Three spinless fermions in a triple well, in one dimension

Three spinless fermions (ħ = m = 1) move in the continuum on the whole line, in the potential v(x) = −4 exp(−(x + 2.5)²/0.5625) − 4 exp(−x²/0.5625) − 4 exp(−(x − 2.5)²/0.5625). They have the Gaussian repulsion w(r) = 2 exp(−4r²). E is the lowest level, and E′ the second level.

Bounds, including those on v and orbital energies, are rounded outwards (lower ones down, upper ones up). Gaps come from the printed numbers.

Cutting the line at ±12 with Neumann conditions can only lower E, and v ≥ −0.001 outside. With one, two or three particles out there, their repulsion dropped and the rest bounded as below, the energy is at least −4.996 − 0.001 = −4.997, −2.540 − 2 × 0.001 = −2.542 or −3 × 0.001 = −0.003. So a lower bound for |x| < 12 holds on the whole line, up to −4.997.

Inside the cuts, orbitals 1 to 5 have energies of at least −2.53917, −2.45781, −2.37104, −0.46885, −0.17277. Dropping w gives E ≥ −2.53917 − 2.45781 − 2.37104 = −7.36802.

A preliminary trial state gives E ≤ −7.36. Bazley's inequality w ≥ P[P(w + c)⁻¹P]⁻¹P − c holds for any projection P and shift c > 0. If P keeps the orbital products with energy under the cutoff −7.36 + 3c, all others stay at or above −7.36, and a finite matrix gives the bound. Projected singly, the pairs in the orbitals (1,2,3), even or odd under exchange, would trade means for harmonic means:
pair | number | ⟨w⟩ | 1/⟨1/(w + 0.5)⟩ − 0.5
(1,2) odd | 1 | 0.2264 − 0.2245 ≈ 0.0019 | 0.0010
(1,3) odd | 1 | 0.3636 − 0.3602 ≈ 0.0034 | 0.0019
(2,3) odd | 1 | 0.2664 − 0.2642 ≈ 0.0022 | 0.0012
First order is about −7.36802 + 0.0019 + 0.0034 + 0.0022 ≈ −7.3605. The cutoff −5.86 keeps one state and gives −7.364. The best trial state's main configurations in the first eight orbitals have these uncertified weights.
orbitals | energy | in that matrix's lowest state | in the best trial state
(1,2,3) | −2.53917 − 2.45781 − 2.37104 = −7.36802 | 1.0000 | 0.9999
all others | – | under 0.0005 | 0.0001

Rayleigh–Ritz with walls at ±12 gives upper bounds, and gaps are relative to w's effect, 0.00716.
c | cutoff | Neumann states | lower | upper | gap | time
0.5 | −5.86 | 1 | −7.3640 | −7.3604 | 50% | 70 ms
0.7 | −5.26 | 4 | −7.3634 | −7.3605 | 41% | 70 ms
1.5 | −2.86 | 54 | −7.3623 | −7.3607 | 22% | 0.12 s
2 | −1.36 | 211 | −7.3620 | −7.3607 | 18% | 0.20 s
3 | 1.64 | 802 | −7.36151 | −7.36086 | 9.1% | 0.85 s
So −7.36151 ≤ E ≤ −7.36086. Removing particles in turn leaves two particles in [−4.99529, −4.99526], costing 2.36557 to 2.36625, then one particle in [−2.53917, −2.53916], costing 2.45609 to 2.45613.

The same method encloses the other states.
state | bound without w (inside the cuts) | main orbitals and weight | lower | upper | minus E
second level | −5.46583 | (1,2,4), 97% | −5.3709 | −5.3628 | [1.98996, 1.99871]
third level | −5.37906 | (1,3,4), 92% | −5.2657 | −5.2567 | [2.09516, 2.10481]

Other repulsions give:
w | E | E′ − E
0.2 exp(−4r²) | [−7.36728, −7.36725] | [1.91318, 1.91349]
0.5 exp(−4r²) | [−7.36624, −7.36613] | [1.92813, 1.92984]
exp(−4r²) | [−7.36466, −7.36430] | [1.94980, 1.95526]
3 exp(−4r²) | [−7.3596, −7.3573] | [2.0113, 2.0396]